Raising a lower bound with T1 and T2 operators, a few at a time: 5 electrons in 4 orbitals of the radical anion of propiolactone

C₃H₄O₂⁻, the radical anion of propiolactone (SMILES O=C1CCO1, with its heavy atoms numbered from the left). Bond lengths in Å: O1–C2 1.27; C2–O5 1.56. We keep 5 electrons in 4 localized ROHF/6-31G orbitals of the doublet, and freeze the other 34. Filled in the mean field: 1 = σ(C2–O5), 2 = π(O1–C2). Half filled: 3 = π*(O1–C2). Empty: 4 = σ*(C2–O5).

Let a_p and b_p remove an up and a down electron from orbital p, and E_pq = a_p†a_q + b_p†b_q. Then H = Σ h_pq E_pq + ½ Σ (pq|rs) (E_pq E_rs − δ_qr E_ps) is defined by these rounded integrals, with h_pq = h_qp and (pq|rs) = (qp|rs) = (rs|pq). Any others are set to zero. That can drop small repulsion integrals, apart from their mean field, which we add to h. With that and the rounding, this H is only a model of the active space. Energies are in millihartree.
h11 = −2330, h22 = −1811, h33 = −1566, h44 = −1556, h12 = 9, h13 = 14, h14 = −80, h23 = 61, h24 = 5, h34 = 45
(11|11) = 773, (11|22) = 291, (11|33) = 386, (11|44) = 582, (22|22) = 606, (22|33) = 431, (22|44) = 393, (33|33) = 503, (33|44) = 458, (44|44) = 596
(12|12) = 3, (13|13) = 23, (14|14) = 140, (23|23) = 111, (24|24) = 18, (34|34) = 35
(11|12) = −3, (11|13) = 42, (11|14) = −98, (11|23) = −58, (11|24) = −11, (11|34) = −64, (22|13) = −14, (22|14) = 59, (22|23) = 102, (22|24) = 28, (22|34) = 35, (33|12) = 8, (33|13) = −32, (33|14) = 67, (33|23) = −52, (33|24) = −5, (33|34) = 3, (44|12) = −3, (44|13) = 5, (44|14) = 29, (44|23) = −54, (44|24) = −16, (44|34) = −19
(12|13) = −6, (12|23) = −4, (12|24) = 4, (12|34) = −6, (13|14) = −41, (13|23) = 11, (13|24) = −4, (13|34) = 3, (14|23) = −17, (14|24) = −6, (14|34) = 20, (23|24) = 28, (23|34) = 13, (24|34) = −7

E₀ is the lowest energy of this finite-basis H for 5 electrons with total spin 1/2. ⟨H⟩ is linear in the moments γ_pq = ⟨E_pq⟩ and Γ(pq|rs) = ⟨E_pq E_rs⟩ − δ_qr γ_ps, the spin-free one- and two-electron reduced density matrices (RDMs). As H is real, we can take the state to be real, with γ_pq = γ_qp and Γ(pq|rs) = Γ(rs|pq) = Γ(qp|sr). Minimizing ⟨H⟩ over all values of the moments that meet a chosen set of necessary conditions is a semidefinite program, and gives a lower bound (the variational 2-RDM method, or bootstrap).

Our operators are the excitations E_pq, the triplet excitations M_pq = √6 b_p†a_q, the singlet pairs S_pq = b_q a_p + b_p a_q, the triplet pairs T_pq = √6 a_q a_p, the hole pairs S† and T†, and c_p = √2 a_p and c†. The square roots only clear fractions. Averaging a state over all directions of its spin leaves γ and Γ unchanged, so we always do so, for trial states too. Then γ and Γ determine the averages of our operators' products, through ⟨a_p†a_q⟩ = γ_pq/2, ⟨a_p†b_r†b_s a_q⟩ = [2Γ(pq|rs) + Γ(ps|rq)]/6 and ⟨a_p†a_r†a_s a_q⟩ = [Γ(pq|rs) − Γ(ps|rq)]/6, and the same with a and b exchanged.

The N-representability conditions that we impose are:
- Sum rules, two for the number of electrons and one for the total spin: Σ γ_pp = 5, Σ_r Γ(pq|rr) = 4γ_pq and Σ Γ(pq|qp) = −4.
- The square O†O has ⟨O†O⟩ ≥ 0 for every real combination O of the operators in a chosen basis, so that their moment matrix ⟨A†B⟩ is positive semidefinite. It has a block for each type of operator, and the constant 1 counts as type E. Complete blocks give the P (S, T), Q (S†, T†) and G (E, M) conditions.

For a cubic operator O, the three-body terms cancel in the anticommutator {O†, O} = O†O + OO†, which we take as its square. So ⟨{O†, O}⟩ ≥ 0 is one more condition on the same moments (Erdahl). Cubic operators in the basis get blocks of their own, with entries ⟨{A†, B}⟩. The blocks Ec and Ma hold the products E_pq c_r (spin 1/2) and M_pq a_r (spin 3/2), and if complete they give the T2 condition. Sc and Ta hold S_pq c_r (spin 1/2) and T_pq a_r (spin 3/2), and give T1. Not all are independent, as S_pq c_r + S_qr c_p + S_rp c_q = 0. As in the T2′ condition, block Ec can also take linear operators L′ and L″, through ⟨(O + L′)†(O + L′) + (O + L″)(O + L″)†⟩ ≥ 0.

This H is small enough to diagonalize, so we do that first. To make a trial state, we take the main kets of the exact lowest state, and optimize and round their amplitudes. This trial state, which we don't normalize, gives an upper bound. In its kets, pq creates the singlet pair a_p†b_q† + a_q†b_p†, pp creates a_p†b_p†, and a lone p creates a_p†.
ψ = 1000|11 22 3⟩ − 76|22 44 3⟩ − 27|22 33 4⟩ + 23|11 33 4⟩ + 18|22 44 1⟩ − 14|11 44 3⟩ − 13|14 33 2⟩ + 12|14 22 3⟩ + 11|11 34 2⟩ + 9|11 33 2⟩ − 8|11 44 2⟩ + 6|22 34 1⟩ − 4|11 23 4⟩ − 4|24 33 1⟩ − 3|12 44 3⟩
Its energy is U ≈ −5824.664, and its correlation energy, counted from its first ket, is 13.7. The orbitals hold 1.99, 2.00, 1.00 and 0.01 electrons. By the gap we mean U minus the lower bound, and by a gain or loss a rise or fall of the lower bound. We also use E₀ to judge our progress and decide when to stop.

We start with every linear and quadratic operator in the basis. The bound is then −5825.372.

At each step we look for single operators or small groups that would rule out the current minimizer, and shortlist them, mainly by cheap estimates that use ψ. We try each candidate by solving again, and keep the one that raises the bound most per operator. Those that we show or work through are picked afterwards: the winner, and a sample that favours large gains and violations. Choices are made before rounding, and ties or very near ties are broken arbitrarily. Gains, losses and computed bounds follow from the rounded gaps, so a very small gain or loss shows as zero. Moments, matrix entries, weights and other diagnostics are each rounded from unrounded values, so they can disagree in the last digits, or show as zero when small. Numbers are computed in floating point unless they are called proved. Proved bounds are rounded outwards, and the windows between them come from the printed numbers, as do percentages. By the minimizer we mean the optimal moments, taken near their analytic centre if they aren't unique.

In tables, O combines the new operators, and perhaps some already in the basis, so that its square has a negative average at the minimizer.

Steps 1 to 12, showing only what we keep:
step | gap | add | O | ⟨{O†, O}⟩ | in ψ | gain
1 | 0.708 | M11a4, M12a4, M21a4, M31a3, M41a2 | M21a4 + 0.8 M11a4 − 0.6 M12a4 − 0.06 M41a2 − 0.03 M31a3 | −0.0058 | 0.0015 | 0.279
2 | 0.429 | M41a3 | M11a4 − 0.02 M41a3 | −0.00058 | 0.00038 | 0.047
3 | 0.382 | M22a3 | M22a3 − 0.9 M12a4 + 0.9 M21a4 − 0.09 M41a2 | −0.0022 | 0.0036 | 0.047
4 | 0.335 | M23a4, M32a4, M41a4, M42a4 | M42a4 − 0.6 M41a4 − 0.2 M32a4 − 0.03 M23a4 | −0.0034 | 0.0028 | 0.065
5 | 0.270 | M11a3 | M11a3 | −0.0024 | 0.0020 | 0.017
6 | 0.253 | M43a4 | M42a4 − 0.6 M41a4 + 0.3 M43a4 − 0.2 M32a4 − 0.1 M12a4 − 0.03 M23a4 | −0.00045 | 0.0022 | 0.015
7 | 0.238 | M42a3 | M12a4 − M21a4 + 0.7 M11a3 + 0.096 M41a2 + 0.02 M31a3 − 0.02 M42a3 | −0.00032 | 0.0013 | 0.019
8 | 0.219 | M13a4 | M41a4 − 0.6 M42a4 − 0.4 M43a4 + 0.1 M32a4 + 0.03 M13a4 + 0.02 M23a4 | −0.00040 | 0.0023 | 0.016
9 | 0.203 | M22a4 | M22a3 − 0.9 M22a4 + 0.4 M21a4 + 0.02 M23a4 − 0.02 M42a3 | −0.0013 | 0.0013 | 0.015
10 | 0.188 | M31a4 | M41a4 + 0.6 M31a4 − 0.1 M12a4 + 0.03 M13a4 | −0.00088 | 0.0034 | 0.021
11 | 0.167 | M32a3 | (no short one found with round coefficients and a sizeable violation) | – | – | 0.011
12 | 0.156 | M21a2 | (no short one found with round coefficients and a sizeable violation) | – | – | 0.010

The dual solution is a certificate: it writes ⟨H⟩ as the bound plus nonnegative terms, such as weighted squares. A term's slack is its value in ψ, so the slacks add up to the gap and show where the bound, or ψ, falls short. In a tight certificate, an operator's square can therefore have a large weight only if the operator nearly annihilates ψ. A certificate's split into squares isn't unique, so squares that we quote in different places can come from different splits. If a square averages to −v at the minimizer, forcing it up to zero should raise the bound by about kv²/2, where k is its stiffness. A new operator often gains more than that, since it allows other squares too. One extra solve gives the stiffness of every square: 1/k = gᵀ(∇²Φ)⁻¹g, where g is the gradient of that average with respect to the independent moments, and Φ = −μ Σ log det is the interior-point solver's barrier, summed over the blocks and scalar inequalities, at the central path's point with μ = gap/200.

Step 13. The gap is 0.146. We try 15 candidates, and show 7.
Terms with most slack, taking at most one from each block: the square of M41a4 − 0.52 M42a4 − 0.44 M21a2 + 0.29 M31a4 + … with weight 25 has 0.052; the square of S33† + 0.66 S11† + 0.44 S22† + 0.3 S12† + … with weight 44 has 0.024.
add | lowest eigenvector of the enlarged matrix | eigenvalue −v | eigenvector's square in ψ | k | kv²/2 | gain
M11a2 | 0.7 M41a4 − 0.3 M11a2 − 0.3 M21a2 − 0.3 M22a3 + … | −0.00014 | 0.00071 | 390000 | 0.004 | 0.006
M11a2, M31a2 | 0.6 M41a4 − 0.4 M12a4 − 0.3 M21a2 − 0.3 M11a2 + … | −0.00027 | 0.00054 | 450000 | 0.016 | 0.017
M12a3, M31a2 | 0.6 M21a2 − 0.5 M41a4 + 0.3 M22a3 − 0.3 M11a4 + … | −0.00027 | 0.00052 | 380000 | 0.014 | 0.016
M21a3, M31a2 | 0.6 M12a4 − 0.4 M22a4 − 0.4 M41a4 − 0.3 M31a4 + … | −0.00026 | 0.00047 | 110000 | 0.004 | 0.010
M31a2 | 0.6 M12a4 − 0.5 M41a4 + 0.3 M21a2 − 0.01 M31a2 + … | −0.00015 | 0.00050 | 690000 | 0.008 | 0.007
S23c1, S34c1, S44c1 | 0.9 S34c1 − 0.5 S44c1 + 0.04 S23c1 | −0.0014 | 0.00087 | 14000 | 0.014 | 0.011
S33c1, S34c1, S44c1 | 0.7 S34c1 − 0.6 S44c1 − 0.4 S33c1 | −0.000077 | 0.0019 | 9100 | <0.001 | 0.000
We keep M11a2 and M31a2.

Step 14. The gap is 0.129. We try 6 candidates, and show 3.
add | eigenvector | −v | in ψ | k | kv²/2 | gain
M21a3 | 0.6 M21a4 − 0.4 M22a4 + 0.3 M12a4 − 0.2 M21a3 + … | −0.00028 | 0.00022 | 130000 | 0.005 | 0.005
M12a3 | 0.6 M21a2 − 0.4 M11a4 − 0.4 M11a2 + 0.2 M12a3 + … | −0.00022 | 0.00020 | 160000 | 0.004 | 0.005
M33a4 | 0.6 M42a4 − 0.5 M22a3 − 0.3 M12a4 − 0.01 M33a4 + … | −0.00018 | 0.00086 | 82000 | 0.001 | 0.001
We keep M21a3, which takes two electrons from σ(C2–O5) and π*(O1–C2) and puts one into π(O1–C2). Since M21a3 puts an electron into the nearly full π(O1–C2), and its adjoint puts an electron into the nearly full σ(C2–O5), both nearly annihilate ψ, and its square averages to only 0.023 there. The new certificate has M21a3 in the square of M21a4 − 0.51 M22a4 − 0.38 M11a2 − 0.23 M21a3 + …, with weight 25, and its cross terms with M21a3 supply 24 of the coefficient 70 of Γ(22|34) in ⟨H⟩.

Step 15. The gap is 0.124. We try 6 candidates, and show 2.
Gains from some candidates: M12a3 → 0.007; M33a4 → 0.003.
We keep M12a3, which takes two electrons from π(O1–C2) and π*(O1–C2) and puts one into σ(C2–O5). Since M12a3 puts an electron into the nearly full σ(C2–O5), and its adjoint puts an electron into the nearly full π(O1–C2), both nearly annihilate ψ, and its square averages to only 0.023 there.

Step 16. The gap is 0.117. We try 4 candidates.
The minimizer has Γ(11|34) = 0.005 (0.001 in ψ; coefficient −128 in ⟨H⟩, counting every term with this moment). For A = S34c1, B = S44c1, C = S33c1 and D = S23c1,
⟨{A†, A}⟩ = 4 − 2γ11 − 2γ33 − 2γ44 + Γ(11|33) + Γ(11|44) + 2Γ(33|44) + 2Γ(34|43) = 0.0026
⟨{A†, B}⟩ = −4γ34 + 2Γ(11|34) + 4Γ(34|44) = 0.00146, ⟨{B†, B}⟩ = 8 − 4γ11 − 8γ44 + 4Γ(11|44) + 4Γ(44|44) = 0.0043
⟨{A†, C}⟩ = −4γ34 + 2Γ(11|34) + 4Γ(33|34) = 0.0013, ⟨{B†, C}⟩ = 4Γ(34|34) = −0.0039, ⟨{C†, C}⟩ = 8 − 4γ11 − 8γ33 + 4Γ(11|33) + 4Γ(33|33) = 0.008
⟨{A†, D}⟩ = −2γ24 + Γ(11|24) + 2Γ(23|34) + 2Γ(24|33) = −0.058, ⟨{B†, D}⟩ = 4Γ(24|34) = 0.039, ⟨{C†, D}⟩ = −4γ23 + 2Γ(11|23) + 4Γ(23|33) = −0.036, ⟨{D†, D}⟩ = 4 − 2γ11 − 2γ22 − 2γ33 + Γ(11|22) + Γ(11|33) + 2Γ(22|33) + 2Γ(23|32) = 1.98
So O = A − 0.8B − 0.3C + 0.04D has ⟨{O†, O}⟩ = −0.0020, against 0.0012 in ψ.
Adding S23c1, S33c1, S34c1 and S44c1 would give the enlarged matrix the lowest eigenvalue −0.0012, whose eigenvector's square has stiffness 13000, which suggests a gain of 0.009. They gain 0.009.
Other candidates:
add | eigenvector | −v | in ψ | k | kv²/2 | gain
M33a4 | 0.6 M12a4 − 0.5 M42a4 − 0.4 M31a4 + 0.009 M33a4 + … | −0.00014 | 0.00051 | 260000 | 0.003 | 0.003
S23c1, S33c1, S33c4, S34c1, S44c1 | 0.7 S34c1 − 0.6 S44c1 − 0.3 S33c4 − 0.2 S33c1 + … | −0.0016 | 0.00043 | 15000 | 0.019 | 0.020
S23c1, S34c1, S44c1 | 0.9 S34c1 − 0.5 S44c1 + 0.04 S23c1 | −0.00070 | 0.00084 | 14000 | 0.003 | 0.003
We keep S23c1, S33c1, S33c4, S34c1 and S44c1. To see why S34c1 and S23c1 go together, note that S34c1|11 34 2⟩ = −2 S23c1|11 22 3⟩ and S34c1|11 23 4⟩ = S23c1|11 22 3⟩. In ψ, |11 34 2⟩, |11 23 4⟩ and |11 22 3⟩ have amplitudes 11, −4 and 1000, so they cancel in S34c1 + 0.026 S23c1. Its square averages to 0.0017 in ψ, against 0.0031 for S34c1 alone. The new certificate has S23c1 in the square of S34c1 − 0.82 S44c1 − 0.41 S33c4 + 0.05 S23c1 + …, with weight 14, and its cross terms with S23c1 supply −4.1 of the coefficient −14 of Γ(24|34) in ⟨H⟩.

Step 17. The gap is 0.097. We try 22 candidates, and show 9.
Terms with most slack: the square of M41a4 − 0.93 M21a2 − 0.73 M42a4 − 0.65 M43a4 + … with weight 13 has 0.016; the square of S33† + 0.98 S11† + 0.65 S22† − 0.37 S14† + … with weight 36 has 0.015.
add | eigenvector | −v | in ψ | k | kv²/2 | gain
M33a4 | 0.6 M42a4 − 0.5 M12a4 + 0.3 M31a4 − 0.007 M33a4 + … | −0.000080 | 0.00045 | 450000 | 0.001 | 0.003
S11c3, S22c1, S22c3 | 0.8 S33c4 − 0.5 S34c1 − 0.03 S23c1 + 0.023 S11c3 + … | −0.00049 | 0.00026 | 18000 | 0.002 | 0.008
S12c4 | 0.7 S34c1 − 0.6 S44c1 − 0.3 S33c4 − 0.2 S12c4 + … | −0.000038 | 0.00040 | 720000 | 0.001 | 0.001
S13c4 | 0.7 S34c1 − 0.6 S44c1 − 0.3 S33c4 − 0.2 S13c4 + … | −0.000059 | 0.00037 | 280000 | <0.001 | 0.001
S22c3 | 0.6 S34c1 − 0.6 S44c1 − 0.5 S33c4 + 0.01 S22c3 + … | −0.00029 | 0.00015 | 210000 | 0.009 | 0.007
S24c1 | 0.7 S34c1 − 0.6 S44c1 − 0.3 S33c4 + 0.2 S24c1 + … | −0.000030 | 0.00049 | 390000 | <0.001 | 0.001
S33c2, S34c2, S44c3 | 0.6 S44c1 − 0.6 S34c1 + 0.4 S33c4 + 0.3 S33c1 + … | −0.00042 | 0.00034 | 75000 | 0.007 | 0.008
S44c2 | 0.7 S34c1 − 0.6 S44c1 − 0.3 S33c4 − 0.024 S44c2 + … | −0.000026 | 0.00034 | 1000000 | <0.001 | 0.001
S44c3 | 0.7 S34c1 − 0.6 S44c1 − 0.3 S33c4 + 0.008 S44c3 + … | −0.00022 | 0.00044 | 190000 | 0.005 | 0.005
We keep S22c3, which takes three electrons from π(O1–C2) and π*(O1–C2). The new certificate has S22c3 in the square of S34c1 − 0.83 S44c1 − 0.56 S33c4 + 0.013 S22c3 + …, with weight 14.

Step 18. The gap is 0.090. We try 23 candidates, and show 7.
add | eigenvector | −v | in ψ | k | kv²/2 | gain
M33a4 | 0.6 M12a4 − 0.5 M42a4 − 0.3 M31a4 + 0.006 M33a4 + … | −0.000064 | 0.00044 | 590000 | 0.001 | 0.002
S11c3 | 0.8 S33c4 − 0.5 S34c1 + 0.3 S44c1 + 0.016 S11c3 + … | −0.000076 | 0.00018 | 46000 | <0.001 | 0.000
S11c3, S13c4, S22c1 | 0.7 S33c4 − 0.5 S44c1 − 0.4 S34c1 + 0.4 S13c4 + … | −0.00063 | 0.00071 | 10000 | 0.002 | 0.003
S11c4 | 0.7 S34c1 − 0.6 S44c1 − 0.4 S33c4 − 0.1 S11c4 + … | −0.00010 | 0.00014 | 790000 | 0.004 | 0.003
S12c4 | 0.7 S34c1 − 0.6 S44c1 − 0.4 S33c4 − 0.1 S12c4 + … | −0.000036 | 0.00019 | 760000 | <0.001 | 0.001
S33c2, S34c2, S44c2 | 0.7 S34c1 − 0.5 S44c1 − 0.4 S33c4 − 0.3 S33c2 + … | −0.00028 | 0.00021 | 110000 | 0.004 | 0.006
S44c3 | 0.6 S34c1 − 0.6 S44c1 − 0.4 S33c4 + 0.009 S44c3 + … | −0.00028 | 0.00022 | 150000 | 0.006 | 0.006
We keep S44c3, which takes three electrons from π*(O1–C2) and σ*(C2–O5).

Step 19. The gap is 0.084. We try 22 candidates, and show 7.
add | eigenvector | −v | in ψ | k | kv²/2 | gain
M33a4 | 0.6 M12a4 − 0.5 M42a4 + 0.3 M41a4 + 0.006 M33a4 + … | −0.000053 | 0.00042 | 710000 | 0.001 | 0.002
S11c2, S11c3, S22c1 | 0.7 S44c1 + 0.5 S34c1 − 0.5 S33c4 + 0.1 S33c1 + … | −0.00043 | 0.00044 | 15000 | 0.001 | 0.003
S11c3, S13c4, S22c1 | 0.6 S33c4 − 0.5 S34c1 + 0.4 S13c4 − 0.4 S44c1 + … | −0.00057 | 0.00068 | 11000 | 0.002 | 0.005
S13c2 | 0.7 S34c1 − 0.6 S44c1 − 0.4 S33c4 + 0.004 S13c2 + … | −0.000025 | 0.00015 | 1900000 | 0.001 | 0.001
S13c4 | 0.6 S44c1 − 0.6 S34c1 + 0.4 S33c4 + 0.3 S13c4 + … | −0.00017 | 0.00024 | 91000 | 0.001 | 0.003
S14c3 | 0.7 S34c1 − 0.5 S44c1 − 0.3 S33c4 + 0.2 S14c3 + … | −0.00012 | 0.00014 | 270000 | 0.002 | 0.003
S24c1 | 0.7 S34c1 − 0.6 S44c1 − 0.4 S33c4 + 0.3 S24c1 + … | −0.000053 | 0.00031 | 310000 | <0.001 | 0.001
We keep S13c4, which takes three electrons from σ(C2–O5), π*(O1–C2) and σ*(C2–O5). The new certificate has S13c4 in the square of S34c1 − 0.93 S44c1 − 0.62 S33c4 − 0.31 S13c4 + …, with weight 12, and its cross terms with S13c4 supply 7.7 of the coefficient 23 of Γ(13|31) in ⟨H⟩.

Step 20. The gap is 0.081. We try 20 candidates, and show 8.
Slack in each block or other part of the certificate, leaving out any that rounds to zero: E 0.015, M 0.012, S 0.001, S† 0.014, T† 0.003, Ma 0.031, Sc 0.005.
add | eigenvector | −v | in ψ | k | kv²/2 | gain
M33a4 | 0.5 M12a4 − 0.5 M42a4 + 0.3 M41a4 + 0.006 M33a4 + … | −0.000052 | 0.00039 | 830000 | 0.001 | 0.002
S11c2, S11c3, S22c1, S24c1 | 0.6 S34c1 + 0.5 S44c1 + 0.4 S24c1 − 0.4 S33c4 + … | −0.00088 | 0.00074 | 15000 | 0.006 | 0.007
S11c2, S11c3, S22c1, S24c1, S34c2 | 0.6 S34c1 + 0.5 S44c1 + 0.4 S24c1 − 0.4 S33c4 + … | −0.0011 | 0.00074 | 15000 | 0.009 | 0.011
S11c3 | 0.7 S33c4 − 0.5 S34c1 + 0.4 S44c1 + 0.015 S11c3 + … | −0.000076 | 0.00027 | 49000 | <0.001 | 0.001
S11c3, S22c1 | 0.6 S33c4 − 0.5 S44c1 − 0.5 S34c1 + 0.3 S13c4 + … | −0.00053 | 0.00059 | 12000 | 0.002 | 0.002
S11c3, S22c1, S24c1 | 0.6 S34c1 + 0.5 S44c1 − 0.5 S33c4 − 0.4 S13c4 + … | −0.00065 | 0.00085 | 13000 | 0.003 | 0.004
S13c2 | 0.6 S34c1 − 0.6 S44c1 − 0.4 S33c4 + 0.005 S13c2 + … | −0.000035 | 0.00016 | 1700000 | 0.001 | 0.001
S22c1, S24c1 | 0.7 S34c1 + 0.5 S24c1 − 0.3 S13c4 − 0.1 S33c1 + … | −0.00020 | 0.00088 | 22000 | <0.001 | 0.001
We keep S11c2, S11c3, S22c1, S24c1 and S34c2. Note that S44c1|11 44 3⟩ = S22c1|11 22 3⟩. These kets have amplitudes −14 and 1000 in ψ, so they cancel in S44c1 + 0.014 S22c1. Its square averages to 0.0019 in ψ, against 0.0034 for S44c1 alone. The new certificate has S22c1 in the square of S44c1 + 0.69 S24c1 + 0.42 S34c1 + 0.023 S22c1 + …, with weight 11.

Step 21. The gap is 0.070. We try 11 candidates.
As a check, we then solve for each operator not yet in block Ma, with these gains: M33a4 → 0.002.
And for each not yet in block Sc: S11c4 → 0.000; S12c3 → 0.001; S12c4 → 0.001; S13c2 → 0.001; S14c2 → 0.001; S14c3 → 0.000; S22c4 → 0.000; S23c4 → 0.000; S24c3 → 0.000; S33c2 → 0.005; S44c2 → 0.000.
The best of these is also the best of our candidates. We keep S33c2, which takes three electrons from π(O1–C2) and π*(O1–C2).

Step 22. The gap is 0.065. We try 13 candidates, and show 7.
add | eigenvector | −v | in ψ | k | kv²/2 | gain
M33a4 | 0.5 M42a4 + 0.5 M21a2 − 0.4 M12a4 − 0.006 M33a4 + … | −0.000076 | 0.00017 | 800000 | 0.002 | 0.002
S11c4, S12c4 | 0.7 S33c4 − 0.5 S12c4 − 0.4 S13c4 + 0.2 S11c4 + … | −0.00016 | 0.00033 | 84000 | 0.001 | 0.002
S12c3 | 0.8 S33c4 − 0.4 S34c1 + 0.4 S44c1 + 0.008 S12c3 + … | −0.000071 | 0.00012 | 300000 | 0.001 | 0.001
S12c3, S44c2 | 0.7 S44c2 − 0.6 S33c4 + 0.2 S44c1 − 0.2 S13c4 + … | −0.00045 | 0.00012 | 76000 | 0.008 | 0.009
S14c2 | 0.7 S34c1 − 0.5 S33c4 − 0.3 S13c4 − 0.2 S14c2 + … | −0.000043 | 0.00036 | 260000 | <0.001 | 0.000
S23c4 | 0.6 S24c1 + 0.4 S44c1 + 0.4 S34c1 − 0.06 S23c4 + … | −0.000012 | 0.00046 | 510000 | <0.001 | 0.000
S44c2 | 0.8 S44c1 + 0.4 S33c4 + 0.3 S24c1 + 0.1 S44c2 + … | −0.000028 | 0.00014 | 1600000 | 0.001 | 0.000
We keep S12c3 and S44c2.

With 39 operators added, the bound is −5824.720 and the gap is 0.056. We stop here, because little is left to gain in this way.

To judge what completing one block would gain, we can add up kv²/2 over the negative eigenvectors that it would have at the last minimizer:
block | lowest eigenvalue | Σ kv²/2 | gain
Ec | −0.0012 | 0.12 | 0.047
Ma | −0.000074 | 0.002 | 0.002
Sc | −0.00031 | 0.004 | 0.007
Ta | 0.0007 | 0 | 0.000
Completing every cubic block would leave a gap of 0.009.

The sum-of-squares certificate for the conditions that we chose, rounded to rational numbers and verified in exact arithmetic, proves E₀ ≥ −5824.721. These are some of its main squares:
weight | operator | slack
326 | E14 − 0.42 E24 + 0.08 E41 + 0.16 + … | 0.011
232 | S11† − 0.34 S14† − 0.22 S22† + 0.19 S12† + … | 0.003
84 | M11a4 + 0.58 M21a4 − 0.35 M22a4 − 0.29 M12a4 + … | 0.004
39 | M21a4 − 0.53 M12a4 − 0.43 M21a2 + 0.42 M41a4 + … | 0.006
17 | S34c1 − 0.6 S13c4 − 0.36 S33c4 − 0.32 S44c1 + … | 0.013
16 | S44c2 + 0.67 S44c1 − 0.59 S33c4 + 0.18 S33c2 + … | 0.003
Note that E14|22 44 3⟩ = E41|11 22 3⟩. These kets have amplitudes −76 and 1000 in ψ, so they cancel in E14 + 0.076 E41. Its square averages to 0.0019 in ψ, against 0.013 for E14 alone.

With the trial state, we have proved −5824.721 ≤ E₀ ≤ −5824.663, a window of 0.058, or 0.42% of ψ's correlation energy. Our earlier diagonalization gave E₀ ≈ −5824.673, so the lower bound is off by 0.048 and the upper by 0.010.